A correlation in the Ising antiferromagnet in a field on the diamond lattice

The infinite diamond lattice has sites A and B in each cell (x,y,z). The bonds are A–B, A–B(−1,0,0), A–B(0,−1,0), A–B(0,0,−1) and their translates, where a bare letter means cell 0. Each site has a spin + or −, and δᵢⱼ is 1 for equal spins and 0 otherwise, while uᵢ is 1 for + and 0 for −. The Boltzmann weight has a factor (3/5)^δᵢⱼ for each bond and (4/3)^uᵢ for each site. Up to a shift of the energy's zero, that is H = −ΣJσᵢσⱼ − hΣσᵢ with βJ = −0.255 and βh = 0.144. Bound ⟨δᵢⱼ⟩ on sites A and B(0,0,−1), averaged over the lattice's symmetries, in any periodic Gibbs state.

Bounds are rounded outwards (lower ones down, upper ones up), and the gaps between them come from the printed numbers.

Averaging over lattice symmetries keeps a state Gibbs. In a Gibbs state any finite set of free sites has Boltzmann probabilities given its boundary (the Dobrushin–Lanford–Ruelle equations), but the boundary's distribution is unknown. So any quantity's average lies between its least and greatest conditional mean, and terms that average to zero by symmetry may be added to it first. The tables give these conditional means, with one boundary state for each distinct row of means, and in each ⟨X⟩ is the wanted average.

Let site 0 = A be free, with the boundary 1 = B, 2 = B(−1,0,0), 3 = B(0,−1,0), 4 = B(0,0,−1). Take X = (δ₀₁ + δ₀₂ + δ₀₃ + δ₀₄)/4, Y = u₀ and V = (u₁ + u₂ + u₃ + u₄)/4. By symmetry ⟨Y⟩ = ⟨V⟩.
boundary | odds +:− | X | Y | V | X + (1/27)(Y − V) | X − (1/6)(Y − V)
++++ | 108:625 | 108/733 | 108/733 | 1 | 0.11576 | 0.289
+++− | 12:25 | 61/148 | 12/37 | 3/4 | 0.396 | 0.483
++−− | 4:3 | 1/2 | 4/7 | 1/2 | 0.503 | 41/84
+−−− | 100:27 | 181/508 | 100/127 | 1/4 | 0.376 | 0.267
−−−− | 2500:243 | 0.0886 | 0.9114 | 0 | 0.122 | −0.063
X + (1/27)(Y − V) is least at ++++, so ⟨X⟩ ≥ 0.1157. X − (1/6)(Y − V) is greatest at ++−−, so ⟨X⟩ ≤ 41/84.

Let sites 0 = B(−1,0,0) and 1 = A be free, with the boundary 2 = A(−1,0,0), 3 = A(−1,1,0), 4 = A(−1,0,1), 5 = B, 6 = B(0,−1,0), 7 = B(0,0,−1). Take X = δ₀₁, Y = (δ₀₂ + δ₀₃ + δ₀₄ + δ₁₅ + δ₁₆ + δ₁₇)/6, V = (δ₀₅ + δ₀₆ + δ₀₇ + δ₁₂ + δ₁₃ + δ₁₄)/6 and W = (δ₂₃ + δ₂₄ + δ₃₄ + δ₅₆ + δ₅₇ + δ₆₇)/6. By symmetry ⟨X⟩ = ⟨Y⟩ and ⟨V⟩ = ⟨W⟩.
boundary | odds ++:+−:−+:−− | X | Y | V | W | X + (1/2)(X − Y) − (1/5)(V − W) | X − (9/13)(X − Y) − (1/9)(V − W)
++++++ | 1296:7500:7500:15625 | 0.5301 | 0.2756 | 0.2756 | 1 | 0.802 | 0.434
+++++− | 432:900:2500:1875 | 0.4042 | 0.3690 | 0.4624 | 2/3 | 0.463 | 0.403
++++−− | 432:324:2500:675 | 0.2816 | 0.3052 | 0.6742 | 2/3 | 0.268 | 0.297
+++−−− | 10800:2916:62500:6075 | 0.205 | 0.138 | 0.862 | 1 | 0.266 | 0.174
++−++− | 48:100:100:75 | 123/323 | 157/323 | 157/323 | 1/3 | 0.298 | 0.43671
++−+−− | 48:36:100:27 | 75/211 | 569/1266 | 697/1266 | 1/3 | 671/2532 | 0.396
++−−−− | 1200:324:2500:243 | 0.3382 | 0.2926 | 0.6326 | 2/3 | 0.368 | 0.310
+−−+−− | 400:300:300:81 | 0.4450 | 0.4508 | 0.4508 | 1/3 | 0.419 | 0.436
+−−−−− | 10000:2700:7500:729 | 0.5126 | 0.3141 | 0.3906 | 2/3 | 0.667 | 0.406
−−−−−− | 250000:67500:67500:6561 | 0.6552 | 0.1891 | 0.1891 | 1 | 1.050 | 0.423
X + (1/2)(X − Y) − (1/5)(V − W) is least at ++−+−−, so ⟨X⟩ ≥ 671/2532. X − (9/13)(X − Y) − (1/9)(V − W) is greatest at ++−++−, so ⟨X⟩ ≤ 0.4368.

Using every such identity gives a linear program for the boundary states' probabilities. Each row below adds one set of free sites, which replaces any that it contains. Gaps are relative to |⟨δᵢⱼ⟩ − 1/2|, the distance from random states, which is 0.125 at the Monte Carlo estimate ⟨δᵢⱼ⟩ ≈ 0.375.
region added | unknowns | ⟨δᵢⱼ⟩ ≥ | ⟨δᵢⱼ⟩ ≤ | gap | time
each single site | 5 | 0.118 | 0.488 | 296% | <0.01 s
B(−1,0,0), A | 13 | 0.267 | 0.436 | 135% | 0.01 s
B(0,−1,0), A(1,−1,0), A | 84 | 0.305 | 0.410 | 84% | 0.05 s
B(0,0,−1), A(1,0,−1), A(0,1,−1), A | 208 | 0.305 | 0.400 | 76% | 0.2 s
B(0,0,−1), A(1,0,−1), B(0,−1,0), A(1,−1,0), A | 1,296 | 0.338 | 0.394 | 45% | 10 s
B(1,−1,−1), B(0,0,−1), A(1,0,−1), B(0,−1,0), A(1,−1,0), A | 638 | 0.338 | 0.393 | 44% | 3 s

In row 4, the range is [0.233, 0.455] from one region and its own symmetries alone, [0.247, 0.416] with identities between single sites and [0.305, 0.401] with those between pairs. The largest shifts, in total variation, that each neighbour alone can cause in a site's distribution sum to as much as 4×64/259 ≈ 0.988, so Dobrushin's criterion proves the Gibbs state unique. With the weight (3/5)^(δᵢⱼ) changed to w^(δᵢⱼ), row 4 gives [0.009, 0.336] at w = 1/4, [0.079, 0.359] at w = 2/5, [0.420, 0.439] at w = 3/4 and [0.457, 0.463] at w = 5/6.